Torsional levels of vinylcyclopropane

Let φ be the H–C–C–C dihedral angle of vinylcyclopropane (SMILES C=CC1CC1). In cm⁻¹, on 2π-periodic functions,

H = −(d/dφ)F(d/dφ) + V, F = 1.99 − 0.12 cos φ,
V = 661 − 2 cos φ − 313 cos 2φ − 338 cos 3φ − 31 cos 4φ + 23 cos 5φ.

V was fitted to MP2/def2-TZVP energies along a relaxed scan (rms error 8 cm⁻¹), and F to the inverse reduced moment of inertia; the rounded numbers define H. Let E₀ < E₁ < … be the levels whose states are even in φ. Bound the ground level E₀ and the spacings above it, and find what they prove about the shape of vinylcyclopropane. All claims are about this model, not about experiment.

Bounds, including derived ones, the tabulated min U and any figure marked "at least", are rounded outwards (lower ones down, upper ones up). Percentages come from the printed numbers.

Between 0° and 180°, V peaks at 67° (1215.1) and 180° (634.0). The well at 0° has V = 0.000 and V″ = 4217.00, so its harmonic quantum is √(2·1.87000·4217.00) = 125.585 and its harmonic ground level 62.793. The well at 129° has V = 460.414 and V″ = 1878.17, so its harmonic quantum is √(2·2.06496·1878.17) = 88.072 and its harmonic ground level 504.450.

For any S(φ), Barta's inequality with exp S gives E₀ ≥ min U, where U = V − (FS′)′ − FS′². A cosine series S makes U a polynomial in cos φ, whose minimum is checked by Sturm's theorem.

S = 16.8 cos φ gives U ≈ 380.2 + 39.9 cos φ − 34.2 cos 2φ − 346.5 cos 3φ − 31.0 cos 4φ + 23.0 cos 5φ, with the minima 31.4 at 0° and 32.8 at 118°.

S = 20.509 cos φ + 3.166 cos 2φ gives a U with the minima 61.959 at 7° and 62.012 at 101°.

S = 17.1472924 cos φ + 5.2931707 cos 2φ − 0.56791502 cos 3φ gives a U with the minima 62.100328 at 5° and 62.100328 at 17°.

cosines in S | best min U found | distance to the upper bound 62.100365, relative to the zero-point energy 62.1 | time
1 | 31.4 | 49% | 70 ms
2 | 61.95 | 0.24% | 100 ms
3 | 62.100327 | 6.1×10⁻⁵% | 200 ms

Excited levels need another argument. Keep cos mφ for m ≤ M. Within the omitted waves H ≥ 1.87m², and only the first 5 of them couple back, so a finite matrix bounds every level from below. That floor passes E₂ only from m ≈ √(502.2/1.87) = 16.4. The upper ends are Ritz values, and the results after this table use M = 36. Rows that would repeat the one above are left out.

M | E₀ | E₂ | time
4 | [−122, 163] | [71, 620] | 7 ms
8 | [−21, 77] | [132, 504] | 9 ms
12 | [57.3, 63.4] | [302, 503] | 10 ms
16 | [62.02, 62.16] | [401, 503] | 10 ms
20 | [62.0996, 62.1013] | [502.243219, 502.243228] | 20 ms
24 | [62.100360, 62.100371] | [502.243225, 502.243226] | 20 ms
28 | [62.100364, 62.100365] | [502.243225, 502.243226] | 30 ms

In this table Barta's bound with 3 cosines is passed at M = 24. The lowest harmonic level, 62.793, is too high by at least 0.69.

With E₁ in [304.2841, 304.2842], the spacing E₁ − E₀ is 242.18 to 242.19. The same truncation works in the other sector, where the bounds are subtracted before rounding. Among sin mφ, the lowest level is 122.64 to 122.65 above E₀. E₀ is about 571.9 below the lowest peak, at 180°.

Which levels belong to the well at 129°? A Ritz vector's residual, over the certified distance to the neighbouring levels, bounds the error in any probability (Davis–Kahan), here by 2×10⁻⁶. The weights from 67° to 180°, with its symmetric images, are:

level | energy | weight
E₀ | [62.100364, 62.100365] | ≤ 0.001
E₁ | [304.2841, 304.2842] | ≤ 0.001
E₂ | [502.243225, 502.243226] | ≥ 0.999

So E₂ is the first of these levels to lie mostly in that range, and it is below the well's rim, 1215.1. That conformer of vinylcyclopropane is 440.14 to 440.15 cm⁻¹ above the ground level. Against the well at 0°, the minima alone would say 460.41, and the harmonic levels 441.66.

Gaps and ratios use the printed bounds unless stated. Intermediate decimals and uncertified values are each rounded from full precision, but the harmonic levels and the differences between wells use the printed ones.